Two-electron density-matrix bounds for the hydroperoxide ion (HOO⁻) with O1–H at 1.9 Å, (14e, 9o)

The model geometry is Cs, with these bond lengths in Å: O1–O2 1.49; O1–H 0.96. Angle: H–O1–O2 99°. From there O1–H is set to 1.9 Å, the pieces moving rigidly. H is the Coulomb Hamiltonian of 14 electrons in the 9 natural orbitals of a ¹A′ CASSCF/def2-SVP solution, with 2 inner orbitals (2 a′) kept full. This finite model is defined by its integrals in double precision, and its lower bounds say nothing about the continuum.

Orbitals (Cs labels; main atomic weights):
1 (a″): π(O1–O2); O2 2p 52%, O1 2p 48%
2 (a′): mainly s; O2 2s 58%, O1 2s 41%
3 (a″): π*(O1–O2); O1 2p 52%, O2 2p 48%
4 (a′): mainly s; O1 2s 53%, O2 2s 37%
5 (a′): in-plane π(O1–O2); O2 2p 52%, O1 2p 46%
6 (a′): σ(O1–O2); O1 2p 52%, O2 2p 47%
7 (a′): σ(O1–H); H 1s 52%, O2 2p 28%
8 (a′): σ*(O1–H); H 1s 44%, O1 2p 35%
9 (a′): σ*(O1–O2); O2 2p 48%, O1 2p 41%

The determinant Φ with occupations |222222200⟩ lies at −149.8099 hartree. E is H's lowest singlet eigenvalue, in millihartree (mEh) from there, and −E will be called the correlation energy. How closely does each positivity condition bound E, and what does it forbid?

Energy bounds are rounded outwards (lower ones down, upper ones up). The gaps and percentages that follow come from the printed numbers, and are rounded down where marked ≥.

⟨H⟩ is linear in the one- and two-electron density matrices (the moments), so its minimum under conditions that every state obeys is a lower bound, here certified in interval arithmetic. The minimizing moments are called the optimum. With annihilators a, occupations n = a†a and their total N, ⟨B†B⟩ ≥ 0 for any linear combination B of monomials aa (D), a†a† (Q) or a†a (G). For aaa (T1) or a†aa (T2), the three-electron terms cancel in ⟨B†B + BB†⟩ ≥ 0. The moments are spin-invariant, and obey the sum rules ⟨X(N − 14)⟩ = ⟨XS_z⟩ = 0 for X = 1 or a†a. So the 14 electrons form 28 singlet and 63 triplet pairs, and the 4 holes 3 and 3. The 990 distinct moments fill blocks of these sizes.
operators | A′ | A″
D, Q, spin 0 | 31 | 14
D, Q, spin 1 | 22 | 14
G, spin 0 | 53 | 28
G, spin 1 | 53 | 28
T1, spin 1/2 | 140 | 100
T1, spin 3/2 | 42 | 42
T2, spin 1/2 | 427 | 302
T2, spin 3/2 | 182 | 142

H couples Φ by V = 172 mEh to a function with occupations |222222020⟩ that lies Δ = 237 above it, so those two alone reach about Δ/2 − √(V² + Δ²/4) = −90. Full CI (302 ¹A′ functions) gives a state Ψ with the leading weights |222222200⟩ 0.740, |222222020⟩ 0.180, |222211211⟩ 0.034, |222220202⟩ 0.017, |222211121⟩ 0.010, |222202220⟩ 0.0044 and occupations 1.999, 1.998, 1.998, 1.996, 1.943, 1.910, 1.615, 0.443, 0.098. Another singlet lies only about 24 mEh higher, so an optimum may resemble a mixture of states more than Ψ. Ψ proves E ≤ −196.74 and is numerically exact, so a lower bound's gap to that is its own slack. Among cheaper upper bounds, CISD (76 functions) gives −172 and CISDT (196 functions) gives −188.3.

In the ladder, Pauli caps each spin orbital at one electron. An eigenvalue is the least value of a condition's mean square over B with coefficients of norm 1, and the last column has those below −10⁻⁵ of the next two conditions, at each optimum.
conditions | E ≥ | gap | gap over −E | seconds | eigenvalues
D | −23091 | 22894.26 | 11637% | 0.6 | Q −5.8, G −41
D+Pauli | −17529 | 17332.26 | 8810% | 0.6 | Q −1.0, G −12
DQ | −571 | 374.26 | 190% | 0.7 | G −0.74, T1 −0.37
DG | −349.6 | 152.86 | 78% | 0.7 | Q −0.34, T1 −0.25
DQG | −208.82 | 12.08 | 6.1% | 1.2 | T1 −0.0087, T2 −0.018
DQG+T1 | −207.19 | 10.45 | 5.3% | 2.6 | T2 −0.012
DQG+T2 | −199.39 | 2.65 | 1.3% | 17 | –
DQG+T1+T2 | −199.39 | 2.65 | 1.3% | 18 | –

D alone lets orbital 4 [mainly s] hold 6.72 electrons, and Pauli closes 24% of the D gap.

The D+Pauli optimum violates Q, for example on orbitals 4 [mainly s] and 9 [σ*(O1–O2)]. For B = a†₄↑a†₉↑, B†B = (1−n₄↑)(1−n₉↑) = 1 − n₄↑ − n₉↑ + n₄↑n₉↑ has the rounded mean 0.000 in Ψ, but −0.961 in that optimum. In all, Q closes 98% of the D+Pauli gap. Imposing this inequality alone gives E ≥ −17454, or 0.4% of the gain from Q. All of Q on these 2 orbitals gives E ≥ −17319, or 1.2% of that gain.

The DQ optimum violates G, for example on orbitals 5 [in-plane π(O1–O2)], 6 [σ(O1–O2)], 8 [σ*(O1–H)] and 9 [σ*(O1–O2)]. Take B₁ = a†₉↓a₆↓, B₂ = a†₈↓a₅↓ and B₃ = a†₆↑a₉↑.
rounded mean of | Ψ | DQ
B₁†B₁ = n₆↓(1−n₉↓) = n₆↓ − n₆↓n₉↓ | 0.950 | 0.757
B₂†B₂ = n₅↓(1−n₈↓) = n₅↓ − n₅↓n₈↓ | 0.777 | 0.645
B₃†B₃ = (1−n₆↑)n₉↑ = n₉↑ − n₆↑n₉↑ | 0.044 | 0.229
B₁†B₂ = a†₆↓a₉↓a†₈↓a₅↓ = −a†₆↓a†₈↓a₉↓a₅↓ | −0.020 | 0.004
B₁†B₃ = a†₆↓a₉↓a†₆↑a₉↑ = a†₆↑a†₆↓a₉↓a₉↑ | −0.138 | −0.417
B₂†B₃ = a†₅↓a₈↓a†₆↑a₉↑ = a†₅↓a†₆↑a₉↑a₈↓ | 0.089 | 0.364
For B = B₁ − B₂ + 2B₃, the last column gives ⟨B†B⟩ = 0.757 + 0.645 + 4×0.229 − 2×0.004 − 4×0.417 − 4×0.364 = −0.814, against 1.035 in Ψ. In all, G closes 97% of the DQ gap. Imposing this 3×3 block alone gives E ≥ −562, or 2.5% of the gain from G. All of G on these 4 orbitals gives E ≥ −505, or 18% of that gain.

The DG optimum violates Q, for example on orbitals 1 [π(O1–O2)] and 3 [π*(O1–O2)]. Take B₁ = a†₃↑a†₃↓ and B₂ = a†₁↑a†₁↓.
rounded mean of | Ψ | DG
B₁†B₁ = (1−n₃↑)(1−n₃↓) = 1 − n₃↑ − n₃↓ + n₃↑n₃↓ | 0.001 | 0.059
B₂†B₂ = (1−n₁↑)(1−n₁↓) = 1 − n₁↑ − n₁↓ + n₁↑n₁↓ | 0.000 | 0.044
B₁†B₂ = a₃↓a₃↑a†₁↑a†₁↓ = a†₁↑a†₁↓a₃↓a₃↑ | 0.000 | −0.173
In the last column the cross term's size exceeds the Cauchy–Schwarz limit √(0.059×0.044) = 0.051. For B = B₁ + B₂, ⟨B†B⟩ = 0.059 + 0.044 − 2×0.173 = −0.243, against 0.001 in Ψ. In all, Q closes 92% of the DG gap. Imposing this 2×2 block alone gives E ≥ −343.9, or 4.0% of the gain from Q. All of Q on these 2 orbitals gives E ≥ −332.4, or 12% of that gain.

The DQG optimum violates T1, for example on orbitals 5 [in-plane π(O1–O2)], 6 [σ(O1–O2)], 7 [σ(O1–H)], 8 [σ*(O1–H)] and 9 [σ*(O1–O2)]. Take B₁ = a₉↓a₉↑a₅↑, B₂ = a₉↑a₈↓a₆↑ and B₃ = a₉↑a₇↓a₆↑ (braces are anticommutators).
rounded mean of | Ψ | DQG
{B₁†, B₁} = n₅↑n₉↑n₉↓ + (1−n₅↑)(1−n₉↑)(1−n₉↓) = 1 − n₅↑ − n₉↑ − n₉↓ + n₅↑n₉↑ + n₅↑n₉↓ + n₉↑n₉↓ | 0.0279 | 0.0321
{B₂†, B₂} = n₆↑n₈↓n₉↑ + (1−n₆↑)(1−n₈↓)(1−n₉↑) | 0.0027 | 0.0047
{B₃†, B₃} = n₆↑n₇↓n₉↑ + (1−n₆↑)(1−n₇↓)(1−n₉↑) | 0.0040 | 0.0022
{B₁†, B₂} = −[n₉↑ + (1−n₉↑)]a†₅↑a†₉↓a₈↓a₆↑ = −a†₅↑a†₉↓a₈↓a₆↑ | −0.0049 | −0.0114
{B₁†, B₃} = −[n₉↑ + (1−n₉↑)]a†₅↑a†₉↓a₇↓a₆↑ = −a†₅↑a†₉↓a₇↓a₆↑ | 0.0000 | −0.0008
{B₂†, B₃} = [n₆↑n₉↑ − (1−n₆↑)(1−n₉↑)]a†₈↓a₇↓ = −(1 − n₆↑ − n₉↑)a†₈↓a₇↓ | −0.0001 | −0.0029
For B = B₁ + 2B₂ + 2B₃, the last column gives ⟨B†B + BB†⟩ = 0.0321 + 4×0.0047 + 4×0.0022 − 4×0.0114 − 4×0.0008 − 8×0.0029 = −0.0123, against 0.0343 in Ψ. In all, T1 closes 13% of the DQG gap. Imposing this 3×3 block alone gives E ≥ −208.78, or 2.5% of the gain from T1. All of T1 on these 5 orbitals gives E ≥ −208.05, or 47% of that gain.

The DQG optimum violates T2, for example on orbitals 5 [in-plane π(O1–O2)], 6 [σ(O1–O2)] and 9 [σ*(O1–O2)]. Take B₁ = a†₅↓a₆↑a₅↑ and B₂ = a†₉↓a₉↑a₆↑.
rounded mean of | Ψ | DQG
{B₁†, B₁} = n₅↑(1−n₅↓)n₆↑ + (1−n₅↑)n₅↓(1−n₆↑) = n₅↓ − n₅↑n₅↓ + n₅↑n₆↑ − n₅↓n₆↑ | 0.0169 | 0.0112
{B₂†, B₂} = n₆↑n₉↑(1−n₉↓) + (1−n₆↑)(1−n₉↑)n₉↓ | 0.0019 | −0.0007
{B₁†, B₂} = −[n₆↑ + (1−n₆↑)]a†₅↑a†₉↓a₉↑a₅↓ = −a†₅↑a†₉↓a₉↑a₅↓ | −0.0043 | −0.0092
The last column's −0.0007 for B₂ is already impossible, and the cross term makes it worse. For B = B₁ + B₂, ⟨B†B + BB†⟩ = 0.0112 − 0.0007 − 2×0.0092 = −0.0079, against 0.0102 in Ψ. In all, T2 closes 78% of the DQG gap. Imposing this 2×2 block alone gives E ≥ −208.30, or 5.5% of the gain from T2. All of T2 on these 3 orbitals gives E ≥ −207.95, or 9.2% of that gain.

T2 closes 75% of the DQG+T1 gap. Its eigenvalue −0.012 at that optimum belongs to B = 0.42 n₉↑a₆↑ + 0.26 a†₉↓a₉↑a₆↓ − 0.25 n₆↓a₆↑ − 0.22 a†₇↓a₉↑a₅↓ + 0.22 a†₇↓a₈↓a₆↑ + …

The optima's moments, here and above, are uncertified. In this selection, n with no arrow counts both spins, and S is an orbital's spin.
rounded mean of | Ψ | DQG+T1+T2 | DQG+T1 | DQG | DQ
n₁ | 1.999 | 1.999 | 1.996 | 1.998 | 1.973
n₂ | 1.998 | 1.998 | 1.998 | 1.998 | 1.997
n₃ | 1.998 | 1.996 | 1.972 | 1.985 | 1.939
n₄ | 1.996 | 1.997 | 1.995 | 1.995 | 1.976
n₅ | 1.943 | 1.938 | 1.936 | 1.933 | 1.569
n₆ | 1.910 | 1.900 | 1.894 | 1.890 | 1.541
n₇ | 1.615 | 1.612 | 1.615 | 1.606 | 1.809
n₈ | 0.443 | 0.451 | 0.475 | 0.475 | 0.711
n₉ | 0.098 | 0.108 | 0.120 | 0.120 | 0.485
a†₈↑a†₈↓a₇↓a₇↑ | −0.373 | −0.370 | −0.364 | −0.369 | 0.030
a†₉↑a†₉↓a₆↓a₆↑ | −0.138 | −0.147 | −0.154 | −0.155 | −0.417
a†₈↑a†₈↓a₅↓a₅↑ | −0.061 | −0.062 | −0.072 | −0.072 | −0.284
S₆·S₉ | −0.033 | −0.031 | −0.036 | −0.039 | −0.004
S₅·S₈ | −0.024 | −0.026 | −0.023 | −0.023 | −0.026

So −199.39 ≤ E ≤ −196.74. CISD provably holds at least 172/208.82 ≥ 82.3% of the correlation energy by DQG, and 172/199.39 ≥ 86.2% by DQG+T1+T2.